The one-dimensional soft-Coulomb model of B³⁺

Two electrons on a continuous line repel by w(r) = 1/√(r² + 0.25), in atomic units. A nucleus of charge 5 attracts each with v(x) = −5/√(x² + 0.25). E is the lowest singlet, and E′ the lowest triplet.

Bounds, including those on v, orbital energies and Onsager's cost, are rounded outwards (lower ones down, upper ones up). Gaps and the percentage recovered come from the printed numbers.

Cutting the line at ±5 with Neumann conditions can only lower E, and v ≥ −0.996 outside. With one or two electrons out there, their repulsion dropped and the rest bounded as below, the energy is at least −7.625 − 0.996 = −8.621 or −2 × 0.996 = −1.992. So a lower bound for |x| < 5 holds on the whole line, up to −8.621.

At the nucleus, v(0) = −10. Inside the cuts, orbitals 1 to 5 have energies of at least −7.625, −4.231, −2.634, −1.771, −1.304. Dropping w gives E ≥ −2 × 7.625 = −15.250.

Onsager: w is positive definite, so the two electrons with countercharge 1.6 at 0 have energy ≥ 0, self-terms included. In place of their repulsion, v becomes −3.4/√(x² + 0.25), at a cost of ½(2 + 1.6²)w(0) ≤ 4.560. The new levels inside the cuts give E ≥ −2 × 4.936 − 4.560 = −14.432, recovering 53% of w's effect (about 1.54).

A preliminary trial state gives E ≤ −13.71. Bazley's inequality w ≥ P[P(w + c)⁻¹P]⁻¹P − c holds for any projection P and shift c > 0. If P keeps the orbital products with energy under the cutoff −13.71 + c, all others stay at or above −13.71, and a finite matrix gives the bound. For the orbitals (1,1) alone, ⟨w⟩ ≈ 1.557 would become 1/0.22105 − 3 ≈ 1.524 at c = 3. The cutoff −10.71 keeps (1,1) and (1,2), where 1/(w + 3) ≈ [[0.221, 0], [0, 0.231]]. From unrounded entries and orbital energies, H becomes [[−13.726, 0], [0, −10.530]], which gives −13.726. The best trial state's main configurations in the first eight orbitals have these uncertified weights.
orbitals | energy | in that matrix's lowest state | in the best trial state
(1,1) | −2 × 7.625 = −15.250 | 1.0000 | 0.9964
(1,3) | −7.625 − 2.634 = −10.259 | left out | 0.0020
(2,2) | −2 × 4.231 = −8.462 | left out | 0.0009
(1,5) | −7.625 − 1.304 = −8.929 | left out | 0.0002
all others | – | under 0.0005 | 0.0005

Rayleigh–Ritz with walls at ±5 gives upper bounds, and gaps are relative to w's effect, 1.54.
c | cutoff | Neumann states | lower | upper | gap | time
3 | −10.71 | 2 | −13.726 | −13.692 | 2.2% | 20 ms
5 | −8.71 | 5 | −13.718 | −13.702 | 1.0% | 30 ms
10 | −3.71 | 23 | −13.7143 | −13.7121 | 0.14% | 40 ms
15 | 1.29 | 68 | −13.71375 | −13.71306 | 0.045% | 30 ms
30 | 16.29 | 196 | −13.713564 | −13.713498 | 0.0043% | 60 ms
Neumann cuts at ±1 give −14.160 inside and −12.297 outside, and walls there give −13.214. Neumann cuts at ±2 give −13.716 inside and −10.052 outside, and walls there give −13.711. Altogether −13.713564 ≤ E ≤ −13.713498.

The same method encloses the other state.
state | bound without w (inside the cuts) | main orbitals and weight | lower | upper | minus E
lowest triplet | −11.856 | (1,2), 99% | −10.871311 | −10.871273 | [2.842187, 2.842291]

Heavier nuclei give:
nuclear charge | E | E′ − E
6 | [−17.11521, −17.11513] | [3.37543, 3.37557]
7 | [−20.56542, −20.56534] | [3.87398, 3.87413]
9 | [−27.57339, −27.57328] | [4.78937, 4.78957]